Enclosing the natural occupation numbers of N-methylacetamide

N-Methylacetamide, C₃H₇NO, has the SMILES CNC(C)=O, whose order numbers its heavy atoms. The conformer taken has these (x, y, z) in Å: C1 (0.01, 0.37, 1.87), N2 (0.05, −0.31, 0.58), C3 (0.02, 0.40, −0.59), C4 (−0.01, −0.45, −1.86), O5 (−0.01, 1.62, −0.61), H on C1 (0.83, 1.09, 1.95), H on C1 (−0.93, 0.91, 2.00), H on C1 (0.10, −0.38, 2.66), H on N2 (0.03, −1.32, 0.56), H on C4 (−1.05, −0.64, −2.15), H on C4 (0.47, 0.12, −2.66), H on C4 (0.50, −1.41, −1.74). Ĥ is the Coulomb Hamiltonian of 30 electrons (10 more are frozen) in 16 orbitals: 6a² 7a² 8a² 9a² 10a² 11a² 12a² 13a² 14a² 15a² 16a² 17a² 18a² 19a² 20a² of Hartree–Fock (RHF) in cc-pVDZ, and the lowest of the 12 virtual combinations closest to the STO-3G space. Its rounded integrals define a finite-basis problem, not the continuum one. Energies are in mEh, with totals counted from E(RHF) = −247.026 Eh. The Fock levels are 6a −1371 (57% on O5), 7a −1219 (48% on N2), 8a −1010 (36% on C4), 9a −926 (36% on H), 10a −781 (40% on N2), 11a −682, 12a −642 (32% on O5), 13a −626 (23% on H), 14a −579 (42% on H), 15a −575 (34% on O5), 16a −551 (36% on H), 17a −541 (40% on H), 18a −496 (35% on O5), 19a −412 (73% on O5), 20a −384 (58% on N2) and 21a 285 (59% on C3). Percentages are uncertified weights of orbitals on atoms (all H together) and, below, of vectors in excitations i → a of the RHF determinant (only the largest are listed).

ψ is the lowest of 136 ¹A states (in C₁), and n₁ ≥ … ≥ n₁₆ are the eigenvalues of its spin-summed one-electron density matrix. Given sharp floors L under its energy and β under the next level, bound them from the energies E and occupations of trial states φ: Ritz vectors in the Hartree–Fock determinant's Krylov spaces. Bounds are rounded outwards. Widths are taken from the printed bounds; other table entries, intermediate steps and diagnostics use unrounded values.

The margin (±) from Weyl's inequality is rounded up.

The second ¹A level (91% 19a → 21a), rounded down, is β = 255. A verified Cholesky factorization of Ĥ − β plus a rank-one term proves that only ψ lies below it (this step needs the whole matrix, and is not timed below). A converged Temple bound gives L ≈ −20.365. By Eckart, the angle between φ and ψ has sin²θ ≤ (E − L)/(β − L). Half of any orbital's occupation is a probability, sin²α, and no measurement separates two states by more than their angle, so α moves by at most θ. By min–max this holds for each n_k.

Krylov 2 lies 2.9089 above L, so θ ≤ arcsin √(2.9089/275.365) ≈ 0.1030. Its n₁₆ = 0.0254 has α = 0.1129, so ψ's lies between 2 sin²(0.1129 − θ) and 2 sin²(0.1129 + θ), in [0.0001, 0.0918]. Its n₁₅ = 1.9831 has α = 1.4789, so ψ's lies between 2 sin²(1.4789 − θ) and 2, in [1.924, 2]. Weyl's inequality with the trace distance gives only n₁₆ = 0.0254 ± 0.206, which does not even prove it positive. The last column divides by the uncertified true n₁₆ = 0.0375.
φ | dimension | ms to find φ | E − L | θ ≤ | true θ (uncertified) | n₁₅ of φ | of ψ | n₁₆ of φ | of ψ | width/n₁₆
RHF | 1 | <0.1 | 20.4 | 0.276 | 0.14 | 2 | [1.852, 2] | 0 | [0, 0.148] | 3.9
Krylov 2 | 2 | 0.3 | 2.91 | 0.103 | 0.059 | 1.9831 | [1.924, 2] | 0.0254 | [0.0001, 0.0918] | 2.4
Krylov 4 | 4 | 0.5 | 0.168 | 0.0248 | 0.016 | 1.9683 | [1.954, 1.980] | 0.0371 | [0.024, 0.052] | 0.75
Krylov 6 | 6 | 0.6 | 0.00491 | 0.00423 | 0.0028 | 1.9681 | [1.9659, 1.9703] | 0.0375 | [0.0352, 0.0399] | 0.13
Krylov 8 | 8 | 0.8 | 0.000309 | 0.00106 | 0.00066 | 1.9682 | [1.9676, 1.9687] | 0.0375 | [0.0369, 0.0382] | 0.035

With Krylov 8's θ ≤ 0.00106, the largest occupations are:
occupation | φ's natural orbital | in φ | α | in ψ
n₁ | 30% 9a | 2.0000 | 1.5707 | [1.999997, 2]
n₂ | 32% 9a | 2.0000 | 1.5704 | [1.999995, 2]
n₃ | 48% 8a | 2.0000 | 1.5701 | [1.999993, 2]
n₄ | 32% 16a | 2.0000 | 1.5700 | [1.999993, 2]
n₅ | 35% 14a | 2.0000 | 1.5698 | [1.999991, 2]
n₆ | 37% 17a | 2.0000 | 1.5695 | [1.999988, 2]
n₇ | 67% 7a | 2.0000 | 1.5682 | [1.999972, 1.999996]
n₈ | 31% 6a | 2.0000 | 1.5679 | [1.999968, 1.999994]
n₉ | 17% 6a | 2.0000 | 1.5661 | [1.999933, 1.999974]
n₁₀ | 71% 19a | 1.9999 | 1.5654 | [1.999916, 1.999963]
n₁₁ | 47% 14a | 1.9999 | 1.5642 | [1.999881, 1.999938]

Between 0.02 and 1.98, a common rule for choosing active orbitals, lie n₁₅ to n₁₆, and provably no others. Lowering L by 0.1 would widen n₁₆ to [0.027, 0.049], by 1 to [0.011, 0.078] and by 10 to [0, 0.205].

Varying C3–C4 (moving its two sides rigidly), with new orbitals, Krylov 8 gives:
C3–C4 | E − L | β − L | θ ≤ | n₁₅ of φ | of ψ | n₁₆ of φ | of ψ
1.30 Å | 0.000298 | 278 | 0.00104 | 1.9717 (18a) | [1.97118, 1.97217] | 0.0338 (21a) | [0.0332, 0.0344]
1.53 Å | 0.000309 | 275 | 0.00106 | 1.9682 (18a) | [1.9676, 1.9687] | 0.0375 (21a) | [0.0369, 0.0382]
1.80 Å | 0.000312 | 272 | 0.00108 | 1.9671 (18a) | [1.9665, 1.9677] | 0.0391 (21a) | [0.0384, 0.0397]
2.10 Å | 0.000431 | 366 | 0.00109 | 1.9239 (20a) | [1.9230, 1.9247] | 0.0781 (21a) | [0.0772, 0.0790]
2.40 Å | 0.00174 | 292 | 0.00245 | 1.8549 (20a) | [1.8523, 1.8574] | 0.1479 (21a) | [0.1453, 0.1505]

So n₁₆ rises at each step from 1.30 Å to 2.40 Å.